Bounds from the relative motion of a pair: 5 spin-polarized electrons in a 2D trap at coupling 4

In the 2D continuum and in oscillator units, 5 spin-polarized electrons have H = Σ (pᵢ² + rᵢ²)/2 + Σ 4/rᵢⱼ, with ten pairs. Bound the lowest energy E.

Final and intermediate bounds are rounded outwards (lower ones down, upper ones up), with their coefficients rounded in the safe direction. Gaps come from the printed bounds.

1. Hall and Post's identity. Σ pᵢ² = ((Σ pᵢ)² + Σ (pᵢ − pⱼ)²)/5, and the same holds for positions. So H is the centre of mass, at 1, plus 2/5 of a sum over pairs of h = −∇² + r²/4 + 10/r. All 10 pairs are odd in r.

2. The pair. If φu > 0 and Q = r(h − ε)(φu)/φ ≥ 0, then h ≥ ε at that angular momentum, by Barta's inequality. The polynomial u is the series solution of Q = 0, cut off and rounded down.
Odd pairs are lowest at ℓ = 1.
ε = 6.1, φ = r·exp(−0.12r²): Q = −ru″ − (3 − 0.48r²)u′ + (10 − 5.14r + 0.1924r³)u.
Then u = 1 + 3.3r gives Q ≥ 0.1 + 27.8r − 15.4r² + 0.192r³ + 0.634r⁴ ≥ r(r − 2.747)²(3.6751 + 0.634r), term by term.
ε = 6.36, φ = r·exp(−0.2r²): Q = −ru″ − (3 − 0.8r²)u′ + (10 − 4.76r + 0.09r³)u.
Then u = 1 + 3.3r + 3.5r² gives Q ≥ 0.1 + 0.24r + 21.9r² − 11.0r³ + 0.297r⁴ + 0.315r⁵ ≥ r²(r − 3.112)²(2.2575 + 0.315r), term by term.
ε = 6.48, φ = r·exp(−0.23r²): Q = −ru″ − (3 − 0.92r²)u′ + (10 − 4.64r + 0.0384r³)u.
Then u = 1 + 3.33r + 3.58r² + 1.56r³ gives Q ≥ 0.01 + 0.02r + 0.0124r² + 5.614r³ − 2.805r⁴ + 0.1374r⁵ + 0.05990r⁶ ≥ r³(r − 3.26)²(0.5279 + 0.05990r), term by term.
ε = 6.519, φ = r·exp(−0.245r²): Q = −ru″ − (3 − 0.98r²)u′ + (10 − 4.559r + 0.0099r³)u.
Then u = 1 + 3.333r + 3.596r² + 1.602r³ + 0.2784r⁴ gives Q ≥ 0.001 + 0.003r + 0.001193r² + 0.002296r³ + 0.22335r⁴ − 0.14230r⁵ + 0.015859r⁶ + 0.0027561r⁷ ≥ r⁴(r − 2.66)²(0.03052 + 0.0027561r), term by term.
The first polynomial gives E ≥ 1 + 4·6.1 = 25.4, and the last E ≥ 1 + 4·6.519 ≥ 27.07.

3. A tangent instead. 1/r is convex in r², so 1/r ≥ 3/(2d) − r²/(2d³) for any d > 0, which leaves a solvable oscillator. The sum of rᵢⱼ² is the particle number times the sum of squared distances from the centre of mass, so only the relative modes soften, to a frequency Ω. Here Ω² = 1 − 20/d³ and the constant is 60/d. Filling shells, the relative modes give at least 10Ω. At and near the optimized d:
d = 3: Ω = √(1 − 20/3³) ≥ 0.5091 and E ≥ 1 + 10·0.5091 + 60/3 ≥ 26.09
d = 3.8: Ω = √(1 − 20/3.8³) ≥ 0.7971 and E ≥ 1 + 10·0.7971 + 60/3.8 ≥ 24.76

4. A trial state. Fill the unit oscillator's orbitals, labelled by right and left circular quanta: (0,0) (1,0) (0,1) (2,0) (0,2) for all spins parallel. The pair distribution follows from the form factors ⟨a|e^(ik·r)|b⟩, quoted without e^(−x/2), where x = k²/2. Each mode contributes the Laguerre polynomial Lₙ(y) on the diagonal, and the squared modulus (m!/n!)y^(n−m)[Lₘ^(n−m)(y)]² between m < n quanta, with y = x/2. The squared form factors between different orbitals are x/2 for (0,0)(1,0), (0,0)(0,1); x²/8 for (0,0)(2,0), (0,0)(0,2); x²/4 for (1,0)(0,1); x − x²/2 + x³/16 for (1,0)(2,0), (0,1)(0,2); x³/16 for (1,0)(0,2), (0,1)(2,0); x⁴/64 for (2,0)(0,2).
The diagonal form factors sum to 5 − 3x + x²/4, whose square is 25 − 30x + 23x²/2 − 3x³/2 + x⁴/16.
Exchange removes the sum of all squared moduli, 5 + 2x² + x⁴/16.
Halving the rest, Σ⟨e^(ik·rᵢⱼ)⟩ = (10 − 15x + 19x²/4 − 3x³/4)e^(−x). By Fourier transformation, xʲe^(−x) adds to ⟨rˢ⟩ the Gaussian's value times (−s/2)(1 − s/2)…(j − 1 − s/2).
In Σ⟨1/rᵢⱼ⟩ the powers of x count as 1, 1/2, 3/4, 15/8 times √(π/2), which gives (10 − 15/2 + 57/16 − 45/32)·√(π/2) ≤ 5.8358.
No particle can lose a quantum, so the centre of mass is in its ground state, and the relative motion has the oscillator energy 6 + 4 = 10, half of it kinetic.

5. The upper bound. Stretching only the relative coordinates by t gives ⟨H⟩ ≤ 1 + 5/t² + 5t² + 23.344/t. At t = 1.45, E ≤ 29.99.

Result: 27.07 ≤ E ≤ 29.99. Relative to the trial energy's rise above the free level, 29.99 − 11 = 18.99, the gaps are 24.2% (first polynomial), 15.4% (last polynomial) and 20.5% (tangent). The pair's numerical solution, which guided each ε, would raise 27.07 to 27.11 (uncertified).

Second case. 5 spin-polarized electrons have H = Σ (pᵢ² + rᵢ²)/2 + Σ 6/rᵢⱼ, with ten pairs.

1. Hall and Post's identity. Σ pᵢ² = ((Σ pᵢ)² + Σ (pᵢ − pⱼ)²)/5, and the same holds for positions. So H is the centre of mass, at 1, plus 2/5 of a sum over pairs of h = −∇² + r²/4 + 15/r. All 10 pairs are odd in r.

2. The pair.
Odd pairs are lowest at ℓ = 1.
ε = 7.8, φ = r·exp(−0.13r²): Q = −ru″ − (3 − 0.52r²)u′ + (15 − 6.76r + 0.1824r³)u.
Then u = 1 + 5r gives Q ≥ 68.24r − 31.2r² + 0.1824r³ + 0.912r⁴ ≥ r(r − 3.311)²(6.2216 + 0.912r), term by term.
ε = 8.04, φ = r·exp(−0.19r²): Q = −ru″ − (3 − 0.76r²)u′ + (15 − 6.52r + 0.1056r³)u.
Then u = 1 + 5r + 8.5r² + 6.5r³ gives Q ≥ 0.48r + 1.2r² + 55.1r³ − 27.1r⁴ + 0.897r⁵ + 0.686r⁶ ≥ r³(r − 3.22)²(5.314 + 0.686r), term by term.
ε = 8.15, φ = r·exp(−0.22r²): Q = −ru″ − (3 − 0.88r²)u′ + (15 − 6.39r + 0.0564r³)u.
Then u = 1 + 5r + 8.57r² + 6.73r³ + 2.55r⁴ gives Q ≥ 0.05r + 0.05r² + 0.1273r³ + 13.29r⁴ − 6.836r⁵ + 0.3795r⁶ + 0.1438r⁷ ≥ r⁴(r − 3.198)²(1.2992 + 0.1438r), term by term.
The first polynomial gives E ≥ 1 + 4·7.8 = 32.2, and the last E ≥ 1 + 4·8.15 = 33.6.

3. A tangent instead. Here Ω² = 1 − 30/d³ and the constant is 90/d. Filling shells, the relative modes give at least 10Ω. At and near the optimized d:
d = 3.35: Ω = √(1 − 30/3.35³) ≥ 0.4494 and E ≥ 1 + 10·0.4494 + 90/3.35 ≥ 32.35
d = 4.2: Ω = √(1 − 30/4.2³) ≥ 0.7714 and E ≥ 1 + 10·0.7714 + 90/4.2 ≥ 30.14

4. A trial state. As in the last case.

5. The upper bound. Stretching only the relative coordinates by t gives ⟨H⟩ ≤ 1 + 5/t² + 5t² + 35.015/t. At t = 1.6, E ≤ 37.64.

Result: 33.6 ≤ E ≤ 37.64. Relative to the trial energy's rise above the free level, 37.64 − 11 = 26.64, the gaps are 20.4% (first polynomial), 15.2% (last polynomial) and 19.9% (tangent). The pair's numerical solution would raise 33.6 to 33.84 (uncertified).

Third case. 5 spin-polarized electrons have H = Σ (pᵢ² + rᵢ²)/2 + Σ 10/rᵢⱼ, with ten pairs.

1. Hall and Post's identity. Σ pᵢ² = ((Σ pᵢ)² + Σ (pᵢ − pⱼ)²)/5, and the same holds for positions. So H is the centre of mass, at 1, plus 2/5 of a sum over pairs of h = −∇² + r²/4 + 25/r. All 10 pairs are odd in r.

2. The pair.
Odd pairs are lowest at ℓ = 1.
ε = 10.5, φ = r·exp(−0.07r²): Q = −ru″ − (3 − 0.28r²)u′ + (25 − 9.94r + 0.2304r³)u.
Then u = 1 + 8.3r gives Q ≥ 0.1 + 197r − 80.2r² + 0.230r³ + 1.91r⁴ ≥ r(r − 3.702)²(14.371 + 1.91r), term by term.
ε = 10.7, φ = r·exp(−0.12r²): Q = −ru″ − (3 − 0.48r²)u′ + (25 − 9.74r + 0.1924r³)u.
Then u = 1 + 8.33r + 24.8r² gives Q ≥ 0.01 + 0.11r + 542.8r² − 217.6r³ + 1.602r⁴ + 4.771r⁵ ≥ r²(r − 3.79)²(37.76 + 4.771r), term by term.
ε = 10.93, φ = r·exp(−0.18r²): Q = −ru″ − (3 − 0.72r²)u′ + (25 − 9.49r + 0.1204r³)u.
Then u = 1 + 8.33r + 24.8r² + 36.4r³ + 29.6r⁴ gives Q ≥ 0.01 + 0.36r + 0.9459r² + 0.0804r³ + 474.1r⁴ − 192.7r⁵ + 4.382r⁶ + 3.563r⁷ ≥ r⁴(r − 3.856)²(31.859 + 3.563r), term by term.
ε = 11.07, φ = r·exp(−0.225r²): Q = −ru″ − (3 − 0.9r²)u′ + (25 − 9.27r + 0.0475r³)u.
Then u = 1 + 8.33r + 24.8r² + 36.6r³ + 30.4r⁴ + 14.8r⁵ + 4.14r⁶ gives Q ≥ 0.01 + 0.58r + 1.277r² + 0.1915r³ + 1.933r⁴ + 0.09r⁵ + 34.64r⁶ − 14.58r⁷ + 0.703r⁸ + 0.1966r⁹ ≥ r⁶(r − 3.921)²(2.2447 + 0.1966r), term by term.
The first polynomial gives E ≥ 1 + 4·10.5 = 43, and the last E ≥ 1 + 4·11.07 = 45.28.

3. A tangent instead. Here Ω² = 1 − 50/d³ and the constant is 150/d. Filling shells, the relative modes give at least 10Ω. At and near the optimized d:
d = 3.84: Ω = √(1 − 50/3.84³) ≥ 0.3420 and E ≥ 1 + 10·0.3420 + 150/3.84 ≥ 43.48
d = 4.8: Ω = √(1 − 50/4.8³) ≥ 0.7401 and E ≥ 1 + 10·0.7401 + 150/4.8 ≥ 39.65

4. A trial state. As in the last case.

5. The upper bound. Stretching only the relative coordinates by t gives ⟨H⟩ ≤ 1 + 5/t² + 5t² + 58.358/t. At t = 1.85, E ≤ 51.12.

Result: 45.28 ≤ E ≤ 51.12. Relative to the trial energy's rise above the free level, 51.12 − 11 = 40.12, the gaps are 20.2% (first polynomial), 14.6% (last polynomial) and 19.0% (tangent). The pair's numerical solution would raise 45.28 to 45.47 (uncertified).